Order of two Bloch levels at Γ in a face-centred cubic lattice with space group F4₁32

A particle in the infinite continuum has H = −∇² + V, with

V = 5 C₁ − 1.5 C₂ + 2 C₃ − 1.5 C₄
C₁ = cos x cos y cos z + sin x sin y sin z
C₂ = cos(2x + 2y) + cos(2x − 2y) + cyclic
C₃ = cos 3x cos y cos z − sin 3x sin y sin z + cyclic
C₄ = cos 4x cos 2y − cos 4x cos 2z + cyclic

Lengths are in units of a/2π and energies of (2πħ/a)²/2m, for a cube of side a. Reciprocal vectors G = (h, j, l) have integer entries that are all even or all odd, and |G|² = h² + j² + l².

At Bloch vector k = (0, 0, 0), sector A is even under (x, y, z) → (−y, z, −x) and (−y + π/2, −x + π/2, −z + π/2). Sector B is odd under (−x + π/2, z + π/2, y + π/2) and (z + π/2, y + π/2, −x + π/2). Bound their lowest levels, E_A and E_B, and Δ = E_B − E_A. “+ cyclic” adds the two images, under x → y → z → x, of all the terms before it in its sum.

Bounds are rounded outwards (lower ones down, upper ones up). Percentages, and bounds on Δ for this V, come from the printed numbers.

Term by term V ≥ −(5×2 + 1.5×6 + 2×6 + 1.5×6) = −40, and subdividing the cell proves V ≥ v = −20.1.

Sector A has symmetrized waves of kinetic energy 0, 3, 8, …, of which eleven are needed.

function | kinetic energy t | mean square
f₁ = 1 | 0 | 1
f₂ = cos x cos y cos z + sin x sin y sin z | 3 | 1/4
f₃ = cos(2x + 2y) + cos(2x − 2y) + cyclic | 8 | 3
f₄ = cos 3x cos y cos z − sin 3x sin y sin z + cyclic | 11 | 3/4
f₅ = sin 2x sin 2y sin 2z | 12 | 1/8
f₆ = cos 4x + cos 4y + cos 4z | 16 | 3/2
f₇ = cos 3x cos 3y cos z + sin 3x sin 3y sin z + cyclic | 19 | 3/4
f₈ = cos 4x cos 2y − cos 4x cos 2z + cyclic | 20 | 3/2
f₉ = cos 4x cos 2y cos 2z + cyclic | 24 | 3/8
f₁₀ = cos 5x cos 3y cos z − sin 5x sin y sin 3z + cyclic | 35 | 3/4
f₁₁ = sin 5x sin 3y sin z − cos 5x cos y cos 3z + cyclic | 35 | 3/4

C₁f₁ = f₂
C₂f₁ = f₃
C₃f₁ = f₄
C₄f₁ = f₈
Vf₁ = 5 f₂ − 1.5 f₃ + 2 f₄ − 1.5 f₈
C₁f₂ = (1/4) f₁ + (1/8) f₃ + (1/4) f₅
C₂f₂ = (3/2) f₂ + f₄ + (1/2) f₇
C₃f₂ = (1/4) f₃ − (3/4) f₅ + (1/4) f₆ + (1/4) f₉
C₄f₂ = (1/4) f₁₀ + (1/4) f₁₁
Vf₂ = 1.25 f₁ − 2.25 f₂ + 1.125 f₃ − 1.5 f₄ − 0.25 f₅ + 0.5 f₆ − 0.75 f₇ + 0.5 f₉ − 0.375 f₁₀ − 0.375 f₁₁

So f₁ has energy θ = 0, and squared couplings (after normalization) w₂ = 5²/4 = 6.25, w₃ = 1.5²×3 = 6.75, w₄ = 2²×(3/4) = 3 and w₈ = 1.5²×(3/2) = 3.375. Orthogonal to f₁ and f₂, H ≥ t + v ≥ 8 − 20.1 = −12.1. So E = −14.26 is a lower bound if the Schur complement of H − E on f₁ and f₂ is nonnegative. Each other function lowers that by at most the product of its couplings over t + v − E, which leaves [[a, b], [b, c]], with
a = 14.26 − 6.75/2.16 − 3/5.16 − 3.375/14.16 ≥ 10.315
c = 3.7525 − 3.796875/2.16 − 1.6875/5.16 − 0.0078125/6.16 − 0.375/10.16 − 0.421875/13.16 − 0.09375/18.16 − 0.2109375/29.16 ≥ 1.585
|b| = |1.25 + 5.0625/2.16 + 2.25/5.16| ≤ 4.03
As a > 0 and ac ≥ b², E_A ≥ −14.26. From above, f₁ + u f₂ has energy (2.5 u + 0.1875 u²)/(1 + 0.25 u²), and u = −1.7 gives E_A ≤ −2.15.

Sector B starts at t = 3, 4, 11, …, of which eleven are needed.

function | t | mean square
g₁ = cos x cos y cos z − sin x sin y sin z | 3 | 1/4
g₂ = cos 2x + cos 2y + cos 2z | 4 | 3/2
g₃ = cos 3x cos y cos z + sin 3x sin y sin z + cyclic | 11 | 3/4
g₄ = cos 2x cos 2y cos 2z | 12 | 1/8
g₅ = cos 3x cos 3y cos z − sin 3x sin 3y sin z + cyclic | 19 | 3/4
g₆ = cos 4x cos 2y + cos 4x cos 2z + cyclic | 20 | 3/2
g₇ = sin 4x sin 2y sin 2z + cyclic | 24 | 3/8
g₈ = cos 5x cos y cos z − sin 5x sin y sin z + cyclic | 27 | 3/4
g₉ = cos 5x cos 3y cos z + sin 5x sin y sin 3z + cyclic | 35 | 3/4
g₁₀ = sin 5x sin 3y sin z + cos 5x cos y cos 3z + cyclic | 35 | 3/4
g₁₁ = cos 6x cos 2y − cos 6x cos 2z + cyclic | 40 | 3/2

C₁g₁ = (1/4) g₂ + (1/4) g₄
C₂g₁ = (3/2) g₁ + g₃ + (1/2) g₅
C₃g₁ = (1/4) g₂ + (3/4) g₄ + (1/4) g₆ − (1/4) g₇
C₄g₁ = (1/4) g₉ − (1/4) g₁₀
Vg₁ = −2.25 g₁ + 1.75 g₂ − 1.5 g₃ + 2.75 g₄ − 0.75 g₅ + 0.5 g₆ − 0.5 g₇ − 0.375 g₉ + 0.375 g₁₀
C₁g₂ = (3/2) g₁ + (1/2) g₃
C₂g₂ = 2 g₂ + 6 g₄ + g₆
C₃g₂ = (3/2) g₁ + g₃ + g₅ + (1/2) g₈
C₄g₂ = (1/2) g₁₁
Vg₂ = 10.5 g₁ − 3 g₂ + 4.5 g₃ − 9 g₄ + 2 g₅ − 1.5 g₆ + g₈ − 0.75 g₁₁

Here θ = 3 − 2.25 = 0.75, and w₂ = 1.75²×6 = 18.375, w₃ = 1.5²×3 = 6.75, w₄ = 2.75²/2 = 3.78125, w₅ = 0.75²×3 = 1.6875, w₆ = 0.5²×6 = 1.5, w₇ = 0.5²×(3/2) = 0.375, w₉ = 0.375²×3 = 0.421875 and w₁₀ = 0.375²×3 = 0.421875. Keeping g₁ and g₂, with E = −12.16 below 11 − 20.1:
a = 12.91 − 6.75/3.06 − 3.78125/4.06 − 1.6875/11.06 − 1.5/12.06 − 0.375/16.06 − 0.84375/27.06 ≥ 9.441
c = 78.96 − 60.75/3.06 − 40.5/4.06 − 12/11.06 − 13.5/12.06 − 3/19.06 − 3.375/32.06 ≥ 46.664
|b| = |10.5 + 20.25/3.06 + 12.375/4.06 + 4.5/11.06 + 4.5/12.06| ≤ 20.946
As a > 0 and ac ≥ b², E_B ≥ −12.16. From above, g₁ + u g₂ has energy (0.75 + 21 u + 6 u²)/(1 + 6 u²), and u = −0.4 gives E_B ≤ −3.41.

So far −10.01 ≤ Δ ≤ 10.85, which leaves the order open. Now let P project on a sector's n functions of least kinetic energy, listed above or not. Ritz's upper bound ignores the rest. Schur's lower bound keeps the couplings to them, but lowers V to −20.1 among them. Aronszajn's lowers W = V + 20.1 ≥ 0 to WP(PWP)⁻¹PW, and also bounds the second level, which Temple's inequality needs.

sector | n | Ritz (upper) | Schur | Aronszajn | Temple | (upper − best lower)/splitting | time
A | 1 | 0.00 | −17.50 | −17.16 | no bound | 1.1×10⁴% | 4 ms
A | 3 | −4.37 | −12.40 | −10.65 | no bound | 4208% | 4 ms
A | 7 | −6.32 | −7.30 | −7.07 | −8.46 | 503% | 4 ms
A | 16 | −6.761 | −6.780 | −6.778 | −6.837 | 11% | 5 ms
A | 36 | −6.77432 | −6.77448 | −6.77447 | −6.77553 | 0.10% | 8 ms
A | 81 | −6.77444816 | −6.77444827 | −6.77444827 | −6.77444966 | 7.4×10⁻⁵% | 17 ms
B | 1 | 0.75 | −17.22 | −16.16 | no bound | 1.1×10⁴% | 4 ms
B | 3 | −4.65 | −11.24 | −9.78 | −84.50 | 3438% | 5 ms
B | 7 | −6.41 | −6.83 | −6.75 | −7.00 | 228% | 4 ms
B | 16 | −6.616 | −6.629 | −6.628 | −6.658 | 8.0% | 6 ms
B | 37 | −6.625148 | −6.625238 | −6.625233 | −6.625719 | 0.057% | 9 ms
B | 83 | −6.62522102 | −6.62522105 | −6.62522106 | −6.62522129 | 2.0×10⁻⁵% | 18 ms

Hence 0.14922711 ≤ Δ ≤ 0.14922725, and A is lower. Among all the levels at this k (uncertified), E_A is band 1 and E_B is band 2.

First-order perturbation theory gives Δ = 0.75. Second order gives 0 − 6.25/3 − 6.75/8 − 3/11 − 3.375/20 ≈ −3.369 for A, which is provably too high, by about 2282% of |Δ|. For B it gives 0.75 − 18.375/1 − 6.75/8 − 3.78125/9 − 1.6875/16 − 1.5/17 − 0.375/21 − 0.84375/32 ≈ −19.127, which is provably too low, by about 8378% of |Δ|.

By Hellmann–Feynman, ⟨C⟩ is a level's slope in that term's amplitude. Every term has mean 0 in f₁. The means in the converged states are uncertified, and the last column is proved.

term | mean in state A | in g₁ | in state B | Δ without the term
C₁ | −0.81 | 0 | −0.82 | [0.270, 0.271]
C₂ | 3.45 | 3/2 | 3.60 | [0.755, 0.756]
C₃ | −1.42 | 0 | −1.50 | [0.471, 0.472]
C₄ | 0.01 | 0 | 0.003 | [0.146, 0.147]